Two-electron density-matrix bounds for 1,3,5-triazine (C₃H₃N₃), (6e, 6o)

The model geometry is planar D3h, with these bond lengths in Å: C1–N1, C1–N3, C2–N1, C2–N2, C3–N2, C3–N3 1.32; C1–H1, C2–H2, C3–H3 1.08. Angle: N3–C1–N1 125°. H is the Coulomb Hamiltonian of 6 electrons in the 6 natural orbitals of a ¹A₁ CASSCF/cc-pVDZ solution, with 18 inner orbitals (11 a₁, 7 b₂) kept full. This finite model is defined by its integrals in double precision, and its lower bounds say nothing about the continuum.

Orbitals (C2v labels; main atomic weights):
1 (b₁): π(C–N); N 2p 51%, C 2p 49%
2 (a₂): π(C2–N1, C3–N3); N1/N3 2p 58%, C2/C3 2p 41%
3 (b₁): π(C–N); N2 2p 39%, C1 2p 27%, N1/N3 2p 19%
4 (a₂): π*(C2–N1, C3–N3); C2/C3 2p 58%, N1/N3 2p 41%
5 (b₁): π*(C–N); C1 2p 39%, N2 2p 27%, C2/C3 2p 19%
6 (b₁): π*(C–N); C 2p 50%, N 2p 49%

The determinant Φ with occupations |222000⟩ lies at −278.7149 hartree. E is H's lowest singlet eigenvalue, in millihartree (mEh) from there, and −E will be called the correlation energy. How closely does each positivity condition bound E, and what does it forbid?

Energy bounds are rounded outwards (lower ones down, upper ones up). The gaps and percentages that follow come from the printed numbers, and are rounded down where marked ≥.

⟨H⟩ is linear in the one- and two-electron density matrices (the moments), so its minimum under conditions that every state obeys is a lower bound, here certified in interval arithmetic. The minimizing moments are called the optimum. With annihilators a, occupations n = a†a and their total N, ⟨B†B⟩ ≥ 0 for any linear combination B of monomials aa (D), a†a† (Q) or a†a (G). For aaa (T1) or a†aa (T2), the three-electron terms cancel in ⟨B†B + BB†⟩ ≥ 0. The moments are spin-invariant, and obey the sum rules ⟨X(N − 6)⟩ = ⟨XS_z⟩ = 0 for X = 1 or a†a. So the 6 electrons form 6 singlet and 9 triplet pairs, as do the 6 holes. The 204 distinct moments fill blocks of these sizes.
operators | A₁ | A₂ | B₁ | B₂
D, Q, spin 0 | 13 | 0 | 0 | 8
D, Q, spin 1 | 7 | 0 | 0 | 8
G, spin 0 | 20 | 0 | 0 | 16
G, spin 1 | 20 | 0 | 0 | 16
T1, spin 1/2 | 0 | 34 | 36 | 0
T1, spin 3/2 | 0 | 12 | 8 | 0
T2, spin 1/2 | 0 | 104 | 112 | 0
T2, spin 3/2 | 0 | 46 | 44 | 0

H couples Φ by V = 110 mEh to a function with occupations |211110⟩ that lies Δ = 771 above it, so those two alone reach about Δ/2 − √(V² + Δ²/4) = −15. Full CI (95 ¹A₁ functions) gives a state Ψ with the leading weights |222000⟩ 0.892, |211110⟩ 0.028, |202200⟩ 0.020, |220020⟩ 0.020, |112101⟩ 0.013, |121011⟩ 0.013 and occupations 1.961, 1.907, 1.907, 0.092, 0.092, 0.040. Ψ proves E ≤ −81.601 and is numerically exact, so a lower bound's gap to that is its own slack. Among cheaper upper bounds, CISD (31 functions) gives −75.7, CISDT (64 functions) gives −77.2 and CISDTQ (89 functions) gives −81.544.

In the ladder, Pauli caps each spin orbital at one electron. An eigenvalue is the least value of a condition's mean square over B with coefficients of norm 1, and the last column has those below −10⁻⁵ of the next two conditions, at each optimum.
conditions | E ≥ | gap | gap over −E | seconds | eigenvalues
D | −1359 | 1277.399 | 1565% | 0.03 | Q −1.2, G −3.2
D+Pauli | −1184 | 1102.399 | 1351% | 0.02 | Q −0.89, G −2.3
DQ | −394 | 312.399 | 383% | 0.03 | G −2.0, T1 −0.50
DG | −100.40 | 18.799 | 23% | 0.05 | Q −0.037, T1 −0.040
DQG | −96.27 | 14.669 | 18% | 0.06 | T1 −0.015, T2 −0.021
DQG+T1 | −84.61 | 3.009 | 3.7% | 0.1 | T2 −0.0020
DQG+T2 | −82.142 | 0.541 | 0.66% | 0.4 | T1 −0.00017
DQG+T1+T2 | −82.112 | 0.511 | 0.63% | 0.7 | –

D alone lets orbital 1 [π(C–N)] hold 2.79 electrons, and Pauli closes 14% of the D gap.

The D+Pauli optimum violates Q, for example on orbitals 1, 3 [π(C–N)]. Take B₁ = a†₁↑a†₁↓ and B₂ = a†₃↑a†₃↓.
rounded mean of | Ψ | D+Pauli
B₁†B₁ = (1−n₁↑)(1−n₁↓) = 1 − n₁↑ − n₁↓ + n₁↑n₁↓ | 0.006 | 0.636
B₂†B₂ = (1−n₃↑)(1−n₃↓) = 1 − n₃↑ − n₃↓ + n₃↑n₃↓ | 0.025 | 0.623
B₁†B₂ = a₁↓a₁↑a†₃↑a†₃↓ = a†₃↑a†₃↓a₁↓a₁↑ | 0.009 | −1.311
In the last column the cross term's size exceeds the Cauchy–Schwarz limit √(0.636×0.623) = 0.629. For B = B₁ + B₂, ⟨B†B⟩ = 0.636 + 0.623 − 2×1.311 = −1.363, against 0.049 in Ψ. In all, Q closes 72% of the D+Pauli gap. Imposing this 2×2 block alone gives E ≥ −1158, or 3.3% of the gain from Q. All of Q on these 2 orbitals gives E ≥ −1083, or 13% of that gain.

The DQ optimum violates G, for example on orbitals 2 [π(C2–N1, C3–N3)] and 4 [π*(C2–N1, C3–N3)]. For B = a†₂↑a₄↑, B†B = (1−n₂↑)n₄↑ = n₄↑ − n₂↑n₄↑ has the mean 0.030 in Ψ, but −0.500 in that optimum. In all, G closes 95% of the DQ gap. Imposing this inequality alone gains next to nothing. All of G on these 2 orbitals gives E ≥ −392, or 0.7% of the gain from G.

The DG optimum violates Q, for example on orbitals 2 [π(C2–N1, C3–N3)], 3 [π(C–N)], 4 [π*(C2–N1, C3–N3)] and 5 [π*(C–N)]. Take B₁ = a†₅↑a†₅↓, B₂ = a†₄↑a†₄↓, B₃ = a†₃↑a†₃↓ and B₄ = a†₂↑a†₂↓.
rounded mean of | Ψ | DG
B₁†B₁ = (1−n₅↑)(1−n₅↓) = 1 − n₅↑ − n₅↓ + n₅↑n₅↓ | 0.932 | 0.937
B₂†B₂ = (1−n₄↑)(1−n₄↓) = 1 − n₄↑ − n₄↓ + n₄↑n₄↓ | 0.932 | 0.937
B₃†B₃ = (1−n₃↑)(1−n₃↓) = 1 − n₃↑ − n₃↓ + n₃↑n₃↓ | 0.025 | 0.027
B₄†B₄ = (1−n₂↑)(1−n₂↓) = 1 − n₂↑ − n₂↓ + n₂↑n₂↓ | 0.025 | 0.027
B₁†B₂ = a₅↓a₅↑a†₄↑a†₄↓ = a†₄↑a†₄↓a₅↓a₅↑ | 0.010 | 0.025
B₁†B₃ = a₅↓a₅↑a†₃↑a†₃↓ = a†₃↑a†₃↓a₅↓a₅↑ | −0.140 | −0.144
B₁†B₄ = a₅↓a₅↑a†₂↑a†₂↓ = a†₂↑a†₂↓a₅↓a₅↑ | −0.031 | −0.060
B₂†B₃ = a₄↓a₄↑a†₃↑a†₃↓ = a†₃↑a†₃↓a₄↓a₄↑ | −0.031 | −0.060
B₂†B₄ = a₄↓a₄↑a†₂↑a†₂↓ = a†₂↑a†₂↓a₄↓a₄↑ | −0.140 | −0.144
B₃†B₄ = a₃↓a₃↑a†₂↑a†₂↓ = a†₂↑a†₂↓a₃↓a₃↑ | 0.010 | −0.001
For B = B₁ + B₂ + 4B₃ + 4B₄, the last column gives ⟨B†B⟩ = 0.937 + 0.937 + 16×0.027 + 16×0.027 + 2×0.025 − 8×0.144 − 8×0.060 − 8×0.060 − 8×0.144 − 32×0.001 = −0.508, against 0.268 in Ψ. In all, Q closes 22% of the DG gap. Imposing this 4×4 block alone gives E ≥ −100.19, or 5.1% of the gain from Q. All of Q on these 4 orbitals gives E ≥ −100.16, or 5.8% of that gain.

The DQG optimum violates T1, for example on orbitals 1 [π(C–N)], 2 [π(C2–N1, C3–N3)], 3 [π(C–N)], 4 [π*(C2–N1, C3–N3)] and 5 [π*(C–N)]. Take B₁ = a₃↑a₂↑a₁↑ and B₂ = a₅↑a₄↑a₁↑ (braces are anticommutators).
rounded mean of | Ψ | DQG
{B₁†, B₁} = n₁↑n₂↑n₃↑ + (1−n₁↑)(1−n₂↑)(1−n₃↑) = 1 − n₁↑ − n₂↑ − n₃↑ + n₁↑n₂↑ + n₁↑n₃↑ + n₂↑n₃↑ | 0.898 | 0.910
{B₂†, B₂} = n₁↑n₄↑n₅↑ + (1−n₁↑)(1−n₄↑)(1−n₅↑) | 0.012 | 0.001
{B₁†, B₂} = [n₁↑ + (1−n₁↑)]a†₂↑a†₃↑a₅↑a₄↑ = a†₂↑a†₃↑a₅↑a₄↑ | −0.072 | −0.087
In the last column the cross term's size exceeds the Cauchy–Schwarz limit √(0.910×0.001) = 0.030. For B = B₁ + 7B₂, ⟨B†B + BB†⟩ = 0.910 + 49×0.001 − 14×0.087 = −0.259, against 0.478 in Ψ. In all, T1 closes 79% of the DQG gap. Imposing this 2×2 block alone gives E ≥ −95.86, or 3.5% of the gain from T1. All of T1 on these 5 orbitals gives E ≥ −93.92, or 20% of that gain.

The DQG optimum violates T2, for example on orbitals 1 [π(C–N)], 2 [π(C2–N1, C3–N3)] and 5 [π*(C–N)]. For B = a†₂↓a₅↑a₁↑, {B†, B} = n₁↑(1−n₂↓)n₅↑ + (1−n₁↑)n₂↓(1−n₅↑) = n₂↓ − n₁↑n₂↓ + n₁↑n₅↑ − n₂↓n₅↑ has the mean 0.008 in Ψ, but −0.006 in that optimum. In all, T2 closes 96% of the DQG gap. Imposing this inequality alone gives E ≥ −96.09, or 1.3% of the gain from T2. All of T2 on these 3 orbitals gives E ≥ −95.57, or 5.0% of that gain.

T2 closes 83% of the DQG+T1 gap. Its eigenvalue −0.0020 at that optimum belongs to B = 0.26 n₆↑a₁↑ − 0.26 a†₄↓a₆↑a₂↓ + 0.26 a†₅↓a₆↑a₃↓ + 0.18 a†₄↓a₆↓a₂↑ − 0.18 a†₅↓a₆↓a₃↑ + …

The optima's moments, here and above, are uncertified. In this selection, n with no arrow counts both spins, and S is an orbital's spin.
rounded mean of | Ψ | DQG+T1+T2 | DQG+T1 | DQG | DQ
n₁ | 1.961 | 1.960 | 1.960 | 1.948 | 1.000
n₂, n₃ | 1.907 | 1.906 | 1.900 | 1.898 | 1.000
n₄, n₅ | 0.092 | 0.094 | 0.100 | 0.102 | 1.000
n₆ | 0.040 | 0.041 | 0.040 | 0.052 | 1.000
a†₄↑a†₄↓a₂↓a₂↑ | −0.140 | −0.141 | −0.145 | −0.136 | −0.237
a†₆↑a†₆↓a₁↓a₁↑ | −0.044 | −0.043 | −0.041 | −0.016 | 0.000
a†₄↑a†₄↓a₁↓a₁↑ | −0.041 | −0.042 | −0.044 | −0.079 | 0.000
S₂·S₅ | −0.020 | −0.021 | −0.022 | −0.026 | −0.019
S₄·S₆ | −0.010 | −0.010 | −0.011 | −0.008 | −0.002

So −82.112 ≤ E ≤ −81.601. CISD provably holds at least 75.7/96.27 ≥ 78.6% of the correlation energy by DQG, and 75.7/82.112 ≥ 92.1% by DQG+T1+T2.